Diffusion coefficient of a generalized exclusion process with up to 3 particles a site

Each site of an infinite chain holds 0 to 3 particles. Strings of adjacent sites change at these rates:
10 ⇌ 01: 2 both ways
11 ⇌ 02: 1 both ways
12 ⇌ 03: 1 both ways
20 ⇌ 11: 1 both ways
21 ⇌ 12: 2 both ways
22 ⇌ 13: 2 both ways
30 ⇌ 21: 1 both ways
31 ⇌ 22: 2 both ways
32 ⇌ 23: 4 both ways
In equilibrium the sites are independent, and 0, 1, 2, 3 have probabilities 1/4, 1/4, 1/4, 1/4. Particles are conserved, so there is no gap: if nothing else is conserved, hydrodynamics predicts that a wave of small wave number k relaxes at the rate Dk². Bound the Green–Kubo coefficient D.

Bounds are rounded outwards (lower ones down, upper ones up). Percentages come from the printed bounds, and the one after “at least” is rounded down.

The density is 3/2, and the particle number's variance per site is χ = 5/4. By the Varadhan–Spohn formula, Dχ is the infimum of ΣPc(d + δG)². The sum is over the forward moves, of probability P, rate c and particle displacement d, and δG is the change in any weighted count G of local patterns. G = 0 gives Dχ ≤ (1/16)(2) + (1/16) + (1/16) + (1/16) + (1/16)(2) + (1/16)(2) + (1/16) + (1/16)(2) + (1/16)(4) = 1, so D ≤ 4/5.

Upper bounds. Let N count a pattern, with * for any site. Scaling one count optimally removes b²/A, where b = ΣPc·d·δG and A = ΣPc·δG². For G = N(23) − N(32), the flux Pc splits by (d, δG) as (1, −1): 5/32, (1, 0): 69/128, (1, 1): 15/64, (1, 2): 9/128. The distinct gains from a pattern of up to 2 sites that contains no 0, alone or less its mirror image:
G | b | A | D ≤
N(12) | 5/64 | 25/64 | 0.7875
N(23) | 7/64 | 5/16 | 0.7694
N(12) − N(21) | 5/32 | 11/16 | 0.7716
N(23) − N(32) | 7/32 | 43/64 | 0.7431
Together, N(23) − N(32), N(13) − N(31) and N(12) − N(21) have A = [[86,−53,53], [−53,72,−51], [53,−51,88]]/128 and b = (7/32, 0, 5/32). The weights −A⁻¹b = (−0.520, −0.546, −0.231) remove b·A⁻¹b, and give D ≤ 0.6802.

Lower bounds. Take other reversible rates a, of either sign, on the same moves, such that forward minus backward rates in a window equal h(window less its last site) − h(window less its first). Then ΣPa·δG = 0 for every G, and Cauchy–Schwarz gives Dχ ≥ (ΣPad)²/Σ(Pa²/c).
With each rule padded to 2 sites, take a = 2 for 10→01, 3 for 11→02, 8 for 12→03, 3 for 20→11, 9 for 21→12, 6 for 22→13, 8 for 30→21, 6 for 31→22, 5 for 32→23. Then h = 2[1] + 3[2] + 8[3], where brackets test a pattern. So Dχ ≥ (25/8)²/(923/64), and D ≥ 500/923.

Optimizing over all patterns, or all such rates, within a window:
sites | independent choices of a | D ≥ | D ≤ | seconds
2 | 3 | 0.5418 | 0.6802 | 0.01
3 | 3 | 0.5418 | 0.6702 | 0.1
4 | 24 | 0.6510 | 0.6686 | 1
5 | 78 | 0.6550 | – | 1

So 0.6550 ≤ D ≤ 0.6686, a width of 2.0% of the upper bound. The uncorrelated estimate G = 0 is too high by at least 19%. With the same rates at other densities (a on 4 sites, G on 3):
density | bound from G = 0 | D ≥ | D ≤
51/410 | 1.448 | 1.435 | 1.437
9/20 | 0.9179 | 0.8514 | 0.8591
51/20 | 1.631 | 1.519 | 1.546
1179/410 | 2.858 | 2.834 | 2.840